Two-sided bounds for a Dirac particle in the Gaussian well

In the continuum in three dimensions (ħ = c = 1, unit mass), the radial Dirac equations are G′ + κG/r = (1 + E − V)F and F′ − κF/r = (1 − E + V)G, with V = −2.5e^(−0.25r²). Bound the lowest level above −1 for κ = −1 (1s1/2), κ = −2 (2p3/2) and κ = 1 (2p1/2). Errors are relative to the binding energy 1 − E.

Bounds are rounded outwards (lower ones down, upper ones up). Errors come from the printed numbers.

Eliminating F shows that Q = ∫[(G′ + κG/r)²/(1 + E − V) + (1 − E + V)G²] dr vanishes on an eigenfunction. Its denominator is positive for E > −1, as V ≤ 0. Completing the square with any guess y(r) for −F/G gives Q ≥ ∫(1 + y²)(L − E)G² dr, where L = V + (1 − y² + y′ − 2κy/r)/(1 + y²). So E ≥ inf L. Since Q falls as E rises, any G with Q < 0 at a trial energy under 1 puts a level below it (Talman's minimax). Averages are taken in G². From a simple start, and with coefficients from convex optimization, each step adds the term that does best and can be rounded and proved in interval arithmetic, with near ties going to the shorter formula. A few of the others, picked by rank, are compared with it, using unrounded and uncertified optima. The tables give L at a few radii, the lower bound's error, and the time to round and prove it. Errors are measured from the middle of a validated node count's interval.

Take κ = −1 (1s1/2).
1. With y = 0.4, L = V + (0.84 + 0.8/r)/1.16 ≥ −0.56, tightest at r ≈ 0.87.
2. Adding r/(25 + r²) removes 87% of the error. That gain would be 87% as large with r e^(−0.2r) and 38% with r/(0.5 + r). The constant drops out. With y = 12r/(25 + r²), y′ + 2y/r = 12(75 + r²)/(25 + r²)² and L ≥ −0.191, tightest at r ≈ 1.1.
3. Adding r/√(4 + r²) removes 74% of the error. That gain would be 81% as large with r/(4 + r²) and under 1% with e^(−2r). With y = 21.4r/(25 + r²) − 0.812r/√(4 + r²), y′ + 2y/r = 21.4(75 + r²)/(25 + r²)² − 1.624(6 + r²)/(4 + r²)^(3/2) and L ≥ −0.151, tightest at r ≈ 0, 1.2 and 5.7.
A node count gives −0.13728 < E < −0.13727.
step | L(0.2) | L(0.62) | L(1.1) | L(1.8) | L(3) | error | time
1 | 1.70 | −0.43 | −0.50 | −0.005 | 0.69 | 37% | 20 ms
2 | −0.070 | −0.136 | −0.190 | −0.108 | 0.090 | 4.7% | 50 ms
3 | −0.149 | −0.146 | −0.151 | −0.123 | −0.035 | 1.2% | 0.2 s
G = r e^(−1.3r) has ⟨V⟩ ≈ −1.76624 and ⟨1.3²/(0.91 − V)⟩ ≈ 0.67553, whose sum is below −1.09, so E ≤ −0.09 (4.2%). G = r e^(−2.03√(r² + 1.44)) has ⟨V⟩ ≈ −1.846262 and ⟨(2.03r/√(1.44 + r²))²/(0.8642 − V)⟩ ≈ 0.710460, whose sum is below −1.1358, so E ≤ −0.1358 (0.13%). The Schrödinger equation gives about −0.0702, rest mass included, which these bounds exclude even without the node count.

Take κ = −2 (2p3/2).
1. With y = 0.6, L = V + (0.64 + 2.4/r)/1.36 ≥ 0.189, tightest at r ≈ 1.3.
2. Adding r e^(−0.2r) removes 73% of the error. That gain would be 94% as large with r/(25 + r²). The constant drops out. With y = 0.49r e^(−0.2r), y′ + 4y/r = 0.098(25 − r)e^(−0.2r) and L ≥ 0.414, tightest at r ≈ 1.2 and 6.9.
A node count gives 0.49790 < E < 0.49791.
step | L(0.5) | L(0.97) | L(1.5) | L(2.3) | L(4) | error | time
1 | 1.651 | 0.314 | 0.223 | 0.572 | 0.866 | 62% | 10 ms
2 | 0.629 | 0.440 | 0.434 | 0.594 | 0.601 | 17% | 60 ms
G = r² e^(−1.6r) has ⟨V⟩ ≈ −1.40313 and ⟨1.6²/(1.518 − V)⟩ ≈ 0.92072, whose sum is below −0.482, so E ≤ 0.518 (4.0%). G = r² e^(−2.14√(r² + 1.44)) has ⟨V⟩ ≈ −1.456642 and ⟨(2.14r/√(1.44 + r²))²/(1.5006 − V)⟩ ≈ 0.957212, whose sum is below −0.4994, so E ≤ 0.5006 (0.54%).

Take κ = 1 (2p1/2).
1. With y = −0.84/r + 0.4, y′ − 2y/r = 2.52/r² − 0.8/r and L ≥ 0.071, tightest at r ≈ 0 and 1.3.
2. Adding r/(25 + r²) removes 93% of the error. That gain would be 99% as large with r e^(−0.2r). With y = −0.78/r − 0.042 + 8.07r/(25 + r²), y′ − 2y/r = 2.34/r² + 0.084/r − 8.07(25 + 3r²)/(25 + r²)² and L ≥ 0.288, tightest at r ≈ 0.45, 1.4 and 5.7.
3. Adding e^(−0.5r) removes 41% of the error. That gain would be 99.7% as large with 1/(2 + r). With y = −0.79/r − 0.6 + 13.06r/(25 + r²) + 0.623e^(−0.5r), y′ − 2y/r = 2.37/r² + 1.2/r − 13.06(25 + 3r²)/(25 + r²)² − 0.3115(4 + r)e^(−0.5r)/r and L ≥ 0.2944, tightest at r ≈ 0.80 and 5.0.
A node count gives 0.30355 < E < 0.30356.
step | L(0.3) | L(0.74) | L(1.3) | L(2.1) | L(3) | error | time
1 | 0.599 | 0.404 | 0.073 | 0.360 | 0.721 | 33% | 0.1 s
2 | 0.293 | 0.294 | 0.289 | 0.327 | 0.384 | 2.2% | 0.2 s
3 | 0.3062 | 0.2945 | 0.2947 | 0.3195 | 0.3539 | 1.3% | 0.3 s
G = r² e^(−1.6r) has ⟨V⟩ ≈ −1.40313 and ⟨(3/r − 1.6)²/(1.329 − V)⟩ ≈ 0.73124, whose sum is below −0.671, so E ≤ 0.329 (3.7%). G = r² e^(−2√(r² + 1)) has ⟨V⟩ ≈ −1.447998 and ⟨(3/r − 2r/√(1 + r²))²/(1.3057 − V)⟩ ≈ 0.753691, whose sum is below −0.6943, so E ≤ 0.3057 (0.31%).

Without the node counts, the best bounds above put E(−2) − E(−1) between 0.54 and 0.66, and E(1) − E(−2) between −0.207 and −0.108, which fixes the sign of this spin–orbit splitting.